Stability against breakup of a biexciton with hole masses 2 and 1 and electron mass 2 in a plane

Four point charges move in a continuous plane, with H = Σ pᵢ²/2mᵢ + Σᵢ<ⱼ qᵢqⱼ/rᵢⱼ and ħ = 1. Particles 1 to 4 have charges +1, −1, −1, +1 and masses 2, 2, 2, 1. E is the bottom of the spectrum, at zero total momentum, with identical particles symmetric in space. Labels such as 12 name groups of particles. Is there a bound state, and by how much?

All bounds are rounded outwards (lower ones down, upper ones up), with T and the required −V rounded up. Percentages come from the printed numbers and, except the first trial function's, are rounded down.

By the HVZ theorem the continuum starts at the lowest breakup into two fragments. A trial energy proves binding only against lower bounds on those. A fragment with no attraction counts as 0, and a pair with attraction −g/r and ν = 1/mᵢ + 1/mⱼ has −2g²/ν. Triples are bounded below by a verified local energy (Barta) or by their pairs. Upper bounds come from Gaussians or from their own breakups. Rounded outwards:
12, 13: g = 1, ν = 1, energy −2
24, 34: g = 1, ν = 1.5, energy [−1.3334, −1.3333]
123: [−2.2593, −2.2431], at least 12% below its pair 12
124, 134: [−2.0249, −2.0160], at least 0.80% below its pair 12
234: [−1.5287, −1.5181], at least 13% below its pair 24

The breakups, up to symmetry, are:
fragments | their charges | energy
12 + 34 | 0, 0 | [−3.3334, −3.3333]
123 + 4 | −1, +1 | [−2.2593, −2.2431]
124 + 3 | +1, −1 | [−2.0249, −2.0160]
234 + 1 | −1, +1 | [−1.5287, −1.5181]
14 + 23 | +2, −2 | 0
The lowest is 12 + 34.

A first trial function is exp(−Σ aᵢⱼrᵢⱼ²), with a₁₂ = a₁₃ = 0.71, a₂₄ = a₃₄ = 0.28 and the rest zero. Its kinetic energy is Σaν ≈ (2 × 0.71 × 1 + 2 × 0.28 × 1.5) ≈ 2.26. Each ⟨1/r⟩ is √(2π/Ω), where Ω is the pair's resistance in a network of conductances aᵢⱼ: Ω₁₂ = Ω₁₃ = 1.209, Ω₁₄ = 2.490, Ω₂₃ = 2.020, Ω₂₄ = Ω₃₄ = 2.291. The potential energy is −2 × 2.280 + 1.589 + 1.764 − 2 × 1.656 ≈ −4.52. The total, about −2.26, is 32% short of −3.3334.

Sums of such Gaussians, symmetrized and with every aᵢⱼ locally optimized as a random search adds terms, under a growing cap on their widths, give in ball arithmetic the upper bounds U. Margins are relative, and rounded down.
Gaussians | U | margin below −3.3334 | seconds
1 | −2.70 | −19.1% | 0.02
3 | −3.30 | −1.01% | 0.07
8 | −3.56 | 6.79% | 0.2
20 | −3.6423 | 9.26% | 0.9
60 | −3.6588 | 9.76% | 2.7
200 | −3.6602 | 9.80% | 12

U first passes −3.3334 with eight Gaussians. The system is bound, by at least 0.326. A separate splitting of H into triples gives E ≥ −4.275, so the binding energy is at most 0.942.

In the last trial state (⟨1/r⟩ is rounded so as to raise the energy, and ⟨r⟩ is uncertified):
pairs | qᵢqⱼ | ⟨1/r⟩ | ⟨r⟩ | ⟨r⟩ of the pair alone
12, 13 | −1 | 2.9534 | 0.747 | 0.500
14 | +1 | 1.3943 | 1.13 | –
23 | +1 | 1.4619 | 1.05 | –
24, 34 | −1 | 2.1349 | 0.936 | 0.750
Its potential energy is thus V ≤ −7.3204, and its kinetic energy is found to be T ≤ 2.1628/m₁ + 1.6173/m₂ + 1.6173/m₃ + 0.96162/m₄. For other masses the same state, best dilated, gives E ≤ −V²/(4T). That proves binding if it's below each breakup whose fragments don't have opposite charges, since a 1/r tail binds any that do. For example:
change | T | E ≤ | those breakups ≥ | verdict
m₁ × 0.8 | 3.9307 | −3.408 | −3.112 (12 + 34) | bound
m₁ × 1.25 | 3.4441 | −3.889 | −3.556 (12 + 34) | bound
m₂ × 0.8 | 3.8625 | −3.468 | −3.231 (13 + 24) | bound
m₂ × 1.25 | 3.4986 | −3.829 | −3.556 (12 + 34) | bound
m₄ × 0.8 | 3.9008 | −3.434 | −3.143 (12 + 34) | bound
m₄ × 1.25 | 3.4680 | −3.863 | −3.539 (12 + 34) | bound
m₂ and m₃ × 0.8 | 4.0647 | −3.295 | −3.009 (12 + 34) | bound
m₂ and m₃ × 1.25 | 3.3369 | −4.014 | −3.651 (12 + 34) | bound
At the original masses it's enough that −V ≥ 6.9862 > √(4 × 3.6604 × 3.3334). The repulsions add up to at most 2.857 and can only raise thresholds, so they could all be 11% stronger.